The Lipkin–Meshkov–Glick model with 8 fermions: bounds from sums of squares

Eight fermions occupy two 8-fold levels a distance 15 apart, in the multiplet of largest quasi-spin. They have the pair-scattering term −(S₊² + S₋²)/2, an exchange term −(S_x² + S_y²) and a one-body mixing −0.4 S_x. On the 9 states of S = 4, with [S_x, S_y] = iS_z,
H = −2 S_x² − 0.4 S_x + 15 S_z.
Bound the lowest eigenvalue E.

Bounds are rounded outwards (lower ones down, upper ones up). Gaps and percentages come from the printed numbers, unless stated otherwise.

A coherent state along the unit vector n has ⟨S_x²⟩ = 14 n_x² + 2, so ⟨H⟩ = −28 n_x² − 1.6 n_x + 60 n_z − 4. At n = (0.26, 0, −√0.9324), E ≤ −64.24. At the unrounded minimum the curvatures of ⟨H⟩/S are 2.485 and 15.54, so harmonic fluctuations would lower its −64.245 by (√15.54 − √2.485)²/4, to −65.644 (uncertified). With m the projection on the unrounded best n, the states m = 3 and 2 lie 9.01 and 19.6 above m = 4, and |⟨4|H|2⟩| ≈ 4.93. Mixing m ≥ 2 gives E ≤ −65.434 and m ≥ 0 gives E ≤ −65.654.

Berezin–Lieb. H is an integral over coherent-state projectors, which resolve the identity, of a function found by S_x → 5 n_x and S_x² → 5·5.5 n_x² − 2.5. So E is at least that function's minimum on the sphere. The function is −55 n_x² − 2 n_x + 75 n_z + 5. Adding 56.375 (n² − 1) and completing squares, E ≥ 5 − 56.375 − 1²/1.375 − 37.5²/56.375 ≥ −77.05.

Real squares. Adding 2.08 times the Casimir S_x² + S_y² + S_z² = 20 gives H + 41.6 = 0.08 S_x² + 2.08 S_y² + 2.08 S_z² − 0.4 S_x + 15 S_z. Completing each square, E ≥ −41.6 − 0.2²/0.08 − 7.5²/2.08 ≥ −69.15. Equality would need the sharp values S_x = 2.5, S_y = 0 and S_z ≈ −3.61, against ΔS_x ΔS_y ≥ |⟨S_z⟩|/2 ≈ 1.805.

Complex squares are positive too, and bring in the commutators:
A = 0.1 S_x − 0.45 iS_y − 0.01, A†A = 0.01 S_x² + 0.2025 S_y² − 0.002 S_x + 0.045 S_z + 0.0001,
B = 2.1 S_z − 0.38 iS_y + 7.275, B†B = 0.1444 S_y² + 4.41 S_z² − 0.798 S_x + 30.555 S_z + 52.925625.
With 2.1 times the Casimir,
H + 42 = 0.1 S_x² + 2.1 S_y² + 2.1 S_z² − 0.4 S_x + 15 S_z = A†A/0.1 + B†B/2.1 + r S_y² − 0.01²/0.1 − 7.275²/2.1,
where r = 2.1 − 0.45²/0.1 − 0.38²/2.1 ≈ 0.0062 > 0. So E ≥ −42 − 0.01²/0.1 − 7.275²/2.1 ≥ −67.21.

Diagonalization gives E ≤ −65.68989, which is about 1.44 below the best coherent state's −64.245. Gaps are shares of that 1.44. The ground state's unrounded moments give ⟨A†A/0.1⟩ ≈ 0.57, ⟨B†B/2.1⟩ ≈ 0.93 and ⟨r S_y²⟩ ≈ 0.0057. The harmonic estimate is too high by 3.2%. The best sums of squares of polynomials of degree d in the spin give these bounds, beside the (uncertified) moments of their dual solutions. Each row has its own certificate, which isn't printed, so d = 1 can beat the rounded squares above.
d | operators | E ≥ | gap | ⟨S_x²⟩ | ⟨S_y²⟩ | ⟨S_z²⟩ | ⟨S_x⟩ | ⟨S_z⟩ | time
1 | 4 | −67.20068 | 105% | 7.66 | 0.39 | 11.95 | 0.14 | −3.45 | 30 ms
2 | 9 | −65.69022 | 0.023% | 4.27 | 0.92 | 14.81 | 0.48 | −3.80 | 70 ms
3 | 16 | −65.68990 | 0.00069% | 4.27 | 0.92 | 14.81 | 0.48 | −3.80 | 0.2 s
exact | – | −65.68990 | – | 4.27 | 0.92 | 14.81 | 0.48 | −3.80 | –

For other spins, with the linear terms multiplied by S/4, the energy, that scale and each method's gap are below. The row S = 4 uses the figures above, and the others unrounded ones.
S | E ≤ | scale | Berezin–Lieb | real squares | d = 1 | d = 2
2 | −17.54 | 0.518 | 1351% | 350% | 183% | ≤0.01%
4 | −65.68 | 1.44 | 789% | 240% | 105% | 0.023%
8 | −252.91 | 3.15 | 642% | 223% | 72% | 0.059%
16 | −991.18 | 5.71 | 679% | 263% | 34% | 0.050%